Do 4pσ and 4dσ cross in PH¹⁵⁺?

An electron in ℝ³ has H = −½Δ − 15/r_A − 1/r_B in atomic units, with A and B fixed R apart. In ξ = (r_A+r_B)/R and η = (r_B−r_A)/R, the level 4pσ has axial angular momentum m = 0, 2 nodes in ξ and one node in η, and 4dσ has m = 0, one node in ξ and 2 nodes in η (the names are those of the united atom). Are their energies E(R) ever equal?

Bounds are rounded outwards (lower ones down, upper ones up). The column "apart by at least" and the percentage come from the printed bounds.

4pσ starts from charge 16's 4p as −8 − 8R². 3sσ and 4pσ never cross, so at large R they end at −25/2 (n = 3 on A) and −225/32 (n = 4 on A), 4pσ with parabolic numbers n₁ = 2, n₂ = 1. There it is about −225/32 − 1/R + 2/(5R²).
4dσ starts from charge 16's 4d as −8 − (8/7)R². 2sσ, 3pσ and 4dσ never cross, so at large R they end at −225/8 (n = 2 on A), −25/2 (n = 3 on A) and −225/32 (n = 4 on A), 4dσ with parabolic numbers n₁ = 1, n₂ = 2. There it is about −225/32 − 1/R − 2/(5R²).
These series put 4pσ lower at small R and 4dσ lower at large R.

With E = −2p²/R², 2r_Ar_B(H−E) is the sum of X = −∂(ξ²−1)∂ + p²(ξ²−1) − 16Rξ on ξ > 1 and Y = −∂(1−η²)∂ + p²(1−η²) − 14Rη on |η| < 1. 4pσ pairs X's third eigenvalue α with Y's second β, and 4dσ the second with the third. As α + β grows with p and vanishes at the level, a level is above a trial energy exactly when its α + β > 0 there. On Laguerre and Legendre series, X and Y are diagonal plus a sum of squares. Dropping the squares beyond a cut gives exact floors under α and β, and zeroing the coefficients beyond it gives ceilings.
At R = 0.2 and p = 0.402, 4pσ has α ≤ −2.541 and β ≤ 2.536, so α + β ≤ −0.005; 4dσ has α ≥ −6.24 and β ≥ 6.27, so α + β ≥ 0.03. So 4pσ < −2(0.402/0.2)² < 4dσ.
At R = 0.3 and p = 0.603, 4pσ has α ≥ −2.81 and β ≥ 2.85, so α + β ≥ 0.04; 4dσ has α ≤ −6.66 and β ≤ 6.62, so α + β ≤ −0.04. So 4dσ < −2(0.603/0.3)² < 4pσ.
Hence they cross between 0.2 and 0.3. At 0.3, cuts at N Laguerre and L Legendre terms give:
N | L | 4dσ | 4pσ | apart by at least | time
4 | 4 | [−8.50, −8.09] | [−9.51, −8.02] | overlap | 9 ms
5 | 4 | [−8.50, −8.09] | [−8.33, −8.02] | overlap | 10 ms
6 | 6 | [−8.1284, −8.1278] | [−8.0304, −8.0302] | 0.0974 | 9 ms

Bisecting [0.2, 0.3], with cuts that enclose each level to 1/30 of their difference before rounding:
R | 4pσ | 4dσ | lower | N, L (each the larger of the two levels')
0.25 | [−8.067, −8.066] | [−8.087, −8.086] | 4dσ | 7, 6
0.22 | [−8.083, −8.082] | [−8.066, −8.065] | 4pσ | 7, 6
0.24 | [−8.0723, −8.0722] | [−8.0794, −8.0792] | 4dσ | 7, 6
0.23 | [−8.0777, −8.0776] | [−8.0723, −8.0721] | 4pσ | 7, 6
0.235 | [−8.07504, −8.07502] | [−8.07566, −8.07565] | 4dσ | 7, 7
0.232 | [−8.0766, −8.0765] | [−8.0737, −8.0735] | 4pσ | 7, 6
0.234 | [−8.07557, −8.07555] | [−8.07496, −8.07494] | 4pσ | 7, 7
0.2345 | [−8.075294, −8.075292] | [−8.075305, −8.075304] | 4dσ | 8, 8
A crossing lies in [0.234, 0.2345], a range of 0.21%. The product RE falls as R grows, by the virial theorem, so the energy there is between 0.2345×(−8.0753)/0.234 ≥ −8.093 and 0.234×(−8.0755)/0.2345 ≤ −8.058, using long cuts for 4pσ's floor at 0.2345 and its ceiling at 0.234.

There, uncertified, 4pσ has kinetic energy 7.95, ⟨ξ⟩ = 3.73 and ⟨η⟩ = −0.16 in its eigenfunctions of X and Y, and 4dσ has 8.24, 5.09 and −0.17, so the slopes differ by 0.29/0.234 ≈ 1.2. Both have m = 0, yet the non-crossing rule fails, because α is a further conserved quantity: about −2.65 for 4pσ and −6.37 for 4dσ.

Since RE falls, on a stretch [x, y] the difference 4pσ − 4dσ is at least (y × 4pσ's floor at y − x × 4dσ's ceiling at x)/y:
on [0.573, 0.6], (0.573×8.28 − 0.6×7.82)/0.6 ≥ 0.0874;
on [0.548, 0.573], (0.548×8.28 − 0.573×7.83)/0.573 ≥ 0.0887;
on [0.525, 0.548], (0.525×8.28 − 0.548×7.85)/0.548 ≥ 0.0824;
on [0.504, 0.525], (0.504×8.27 − 0.525×7.86)/0.525 ≥ 0.0792;
on [0.485, 0.504], (0.485×8.26 − 0.504×7.88)/0.504 ≥ 0.0686;
on [0.468, 0.485], (0.468×8.26 − 0.485×7.89)/0.485 ≥ 0.0804;
on [0.452, 0.468], (0.452×8.25 − 0.468×7.9)/0.468 ≥ 0.0679;
on [0.3, 0.3007], (0.3×8.127 − 0.3007×8.03)/0.3007 ≥ 0.0780.
With 22 more such stretches, not shown, that excludes a crossing from 0.3 to 0.6.